A strict-correlation bound on the ground state of three dipoles hopping on 10 sites in a row

A finite lattice model has three spin-polarized fermionic dipoles, at most one per site. The sites are at A 0, B 1, C 2, D 3, E 4, F 5, G 6, H 7, J 8, K 9. The dipolar pair energy 216/r³ is rounded to w = 216, 27, 8, 3, 2, 1, 1, 0, 0 at distances r = 1, 2, 3, 4, 5, 6, 7, 8, 9. A neutralizing background, −(3/10)Σ_j w_ij, gives the rounded site energies v = A −77, B −142, C −150, D −152, E −153, F −153, G −152, H −150, J −142, K −77. With n_i counting the particles on site i, the Hamiltonian is Ĥ = T + Σ v_i n_i + W, where W is the total repulsion and T hops with amplitude −t = −30 along the bonds AB, BC, CD, DE, EF, FG, GH, HJ, JK. E₀ is its lowest eigenvalue.

Bounds are rounded outwards (lower ones down, upper ones up). Gaps come from the printed numbers.

The pair energies are
    B   C   D   E   F   G   H   J   K
A 216  27   8   3   2   1   1   0   0
B     216  27   8   3   2   1   1   0
C         216  27   8   3   2   1   1
D             216  27   8   3   2   1
E                 216  27   8   3   2
F                     216  27   8   3
G                         216  27   8
H                             216  27
J                                 216

Upper bounds. Without hopping, a best configuration (list of occupied sites) is BEH, with repulsion 8 + 1 + 8 = 17 and site energy −445, so E₀ ≤ −428. A trial vector from diagonalizing 120 states gives E₀ ≤ −540.71, with ⟨n⟩ = A 0.06, B 0.53, C 0.37, D 0.13, E 0.42, F 0.42, G 0.13, H 0.37, J 0.53, K 0.06 (rounding makes them total 3.02). Gaps are relative to the 112.71 that hopping gains.

Lower bounds. For any potential u, Ĥ = (T + Σ (v_i + u_i) n_i) + (W − Σ u_i n_i). The first part describes free fermions, and is at least the sum of its lowest filled levels, which are rounded down here. The second is classical, and is at least its minimum over the 120 configurations.
1. Take u = 0. The filled levels sum to −208.35 − 196.74 − 181.19 = −586.28. The classical minimum is 5, at AEK (tied with AFK). So E₀ ≥ −581.28 (gap 36%).
2. Take u = −v, which leaves bare hopping. The filled levels sum to −57.57 − 50.48 − 39.30 = −147.35. The classical minimum is 17 − 445 = −428, at BEH (tied with CFJ). So E₀ ≥ −575.35 (gap 31%).
3. Take the mean field of the trial occupations, Σ_{j≠i} w_ij ⟨n_j⟩, rounded and shifted: u = (26, 0, 59, 98, 39, 39, 98, 59, 0, 26). The filled levels sum to −164.80 − 164.04 − 152.89 = −481.73. The classical minimum is 17 − 222 = −205, at ADG (tied with DGK). So E₀ ≥ −686.73 (gap 130%).
4. Maximize over u, which is Kohn–Sham theory with the strictly correlated functional, and round: u = (0, 20, 34, 45, 36, 36, 45, 34, 20, 0). The filled levels sum to −171.38 − 164.12 − 153.23 = −488.73. The classical minimum is 17 − 90 = −73, at ADG (tied with BDG, BEH, CFJ, DGJ and DGK). So E₀ ≥ −561.73 (gap 19%).

Before u is rounded, mixtures of the free ground states and of the classical minima share one density, A 0.06, B 0.44, C 0.39, D 0.22, E 0.39, F 0.39, G 0.22, H 0.39, J 0.44, K 0.06 (uncertified). The determinant of the filled levels is itself a trial state, with energy at most −516.9. The gap of 21.02 has two sources: the trial vector lies 8.53 above step 4's sum of levels and 12.49 above its classical minimum. Eight of the vector's likeliest configurations are
configuration | repulsion W | Σu | W − Σu above its minimum | probability
BEH | 8 + 1 + 8 = 17 | 90 | 0 | 0.111
CFJ | 8 + 1 + 8 = 17 | 90 | 0 | 0.111
BEJ | 8 + 1 + 3 = 12 | 76 | 9 | 0.108
BFJ | 3 + 1 + 8 = 12 | 76 | 9 | 0.108
BFH | 3 + 1 + 27 = 31 | 90 | 14 | 0.064
CEJ | 27 + 1 + 3 = 31 | 90 | 14 | 0.064
CEH | 27 + 2 + 8 = 37 | 104 | 6 | 0.060
CFH | 8 + 2 + 27 = 37 | 104 | 6 | 0.060

Changing the hopping, with u optimized anew and each gap relative to that hopping's gain:
t | E₀ ≥, with u = 0 | E₀ ≥, best u | E₀ ≤ | gap
5 | −469.4 | −446.71 | −439.69 | 60%
15 | −512.6 | −491.12 | −477.21 | 28%
30 | −581.3 | −561.73 | −540.71 | 19%
50 | −675.5 | −658.04 | −631.06 | 13%
100 | −916.2 | −901.61 | −867.25 | 7.8%
300 | −1893.6 | −1881.52 | −1840.04 | 2.9%